¹²C in the p3/2–p1/2 shell model with a contact force

¹²C is modelled as four protons and four neutrons outside an inert ⁴He core, in the finite basis of the orbits 0p3/2 and 0p1/2 at ε = 0 and 3 MeV. They interact only through the contact force −C b³ δ(r₁ − r₂), for oscillator orbitals of length b, with C = 50 MeV. Bound the ground-state energy E, the lowest of 51 levels.

Bounds are rounded outwards (lower ones down, upper ones up). Gaps come from the printed numbers.

Diagonal elements of the interaction V, in MeV:
p3/2–p3/2, J = 0…3: −2.65, −1.59, −0.53, −1.59
p3/2–p1/2, J = 1, 2: −2.65, −1.59 (T = 0) and 0, −1.06 (T = 1)
p1/2–p1/2, J = 0, 1: −1.32, −1.32
Between J = 0 pairs in p3/2, p1/2, V ≈ [−2.65, −1.87; −1.87, −1.32].

Average over all determinants of protons (p3/2)⁴, neutrons (p3/2)⁴. Pair counts times means of the unrounded V, isospin 0 then 1, are 10·(−1.587) + 18·(−0.882) for p3/2–p3/2. With Σε = 0, this centroid gives E ≤ −31.74.

H is the sum over 28 pairs of V + (ε₁ + ε₂)/7, whose lowest eigenvalues, with their (J, T), are at least −3.721 (0, 1), −3.697 (1, 0), −1.588 (3, 0) and −1.330 (2, 1). So E ≥ 28·(−3.721) ≥ −104.19. By Yang's bound one pair state holds at most 8·6/(2·12) = 2 pairs, so filling the multiplets gives E ≥ 6·(−3.721) + 6·(−3.697) + 14·(−1.588) + 2·(−1.330) ≥ −69.40.

Minimizing ⟨H⟩ over two-body density matrices that obey necessary conditions gives a lower bound. Coupled to good angular momentum, the matrix has 15 entries. D, Q and G require ⟨O†O⟩ ≥ 0 for O = aa, a†a† and a†a, and T1 and T2 require ⟨O†O + OO†⟩ ≥ 0 for a†a†a† and a†a†a, in blocks labelled by the rank and isospin of O. Where a row's optimum clearly violates a block not yet imposed, one is named.
conditions | blocks, largest size | E ≥ | gap | violated eigenvalue | time
D | 6, 3 | −104.179 | 2005% | G(1, 0): −4.5 | 20 ms
DQ | 12, 3 | −40.940 | 167% | G(1, 0): −1.0 | 20 ms
DG | 14, 4 | −35.363 | 5.3% | Q(1, 0): −0.028 | 30 ms
DQG | 20, 4 | −35.321 | 4.0% | T2(3/2, 1/2): −0.025 | 30 ms
+T1 | 27, 5 | −35.321 | 4.0% | T2(3/2, 1/2): −0.025 | 30 ms
+T2 | 36, 17 | −35.210 | 0.81% | – | 70 ms
From above, Hartree–Fock (60 ms) gives −32.201 and diagonalization (51 states, 10 ms) gives −35.182. So −35.210 ≤ E ≤ −35.182 MeV, with the lower bound from the +T2 row, whose own certificate isn't printed. Gaps to that upper bound are shares of 3.442 MeV, the trial state's gain below the centroid.

In the trial state, the DQG certificate's squares make up its gap of 0.139 MeV (G 90%, Q 10%). Of its 8 G blocks, these matter most. Listed, from unrounded values, are the lowest eigenvalue at the DQ optimum, the MeV lost if the block is dropped, its squares' value in the trial state, and the main transitions in its leading square.
block | eigenvalue | loss | value | transitions
(1, 0) | −1.00 | 4.3 | 0.001 | 81% p3/2→p3/2, 14% p1/2→p1/2, 4% p1/2→p3/2
(2, 0) | −0.69 | 0.32 | 0.12 | 77% p1/2→p3/2, 22% p3/2→p1/2
(0, 1) | 0.50 | 0.19 | <0.001 | 67% p3/2→p3/2, 33% p1/2→p1/2

The orbits' occupations (uncertified), and the number of pairs in the fullest J = 0 isotriplet, with I the total spin:
optimum | p3/2 | p1/2 | pairs | ⟨I²⟩
DQ | 6.00 | 2.00 | 6.84 | −18.0
DQG | 6.75 | 1.25 | 3.04 | 0.0
+T1 | 6.75 | 1.25 | 3.04 | 0.0
+T2 | 6.74 | 1.26 | 2.92 | 0.0
Hartree–Fock | 6.93 | 1.07 | 2.39 | 5.1
diagonalization | 6.74 | 1.26 | 2.91 | 0

Neighbouring nuclei, with the same H, have these two lower bounds and upper bound:
nucleus | DQG | +T2, proton number fixed exactly | E ≤
¹⁰C | −22.75 | −21.14 | −21.12
¹¹C | −29.10 | −27.36 | −26.38
¹²C | −35.33 | −35.21 | −35.18
¹³C | −38.49 | −38.09 | −38.06
Removing a neutron from ¹²C changes E by 7.82 to 8.83 MeV. E(¹¹C) + E(¹³C) − 2E(¹²C) is between 4.91 and 5.98, so ¹²C lies below its neighbours' mean.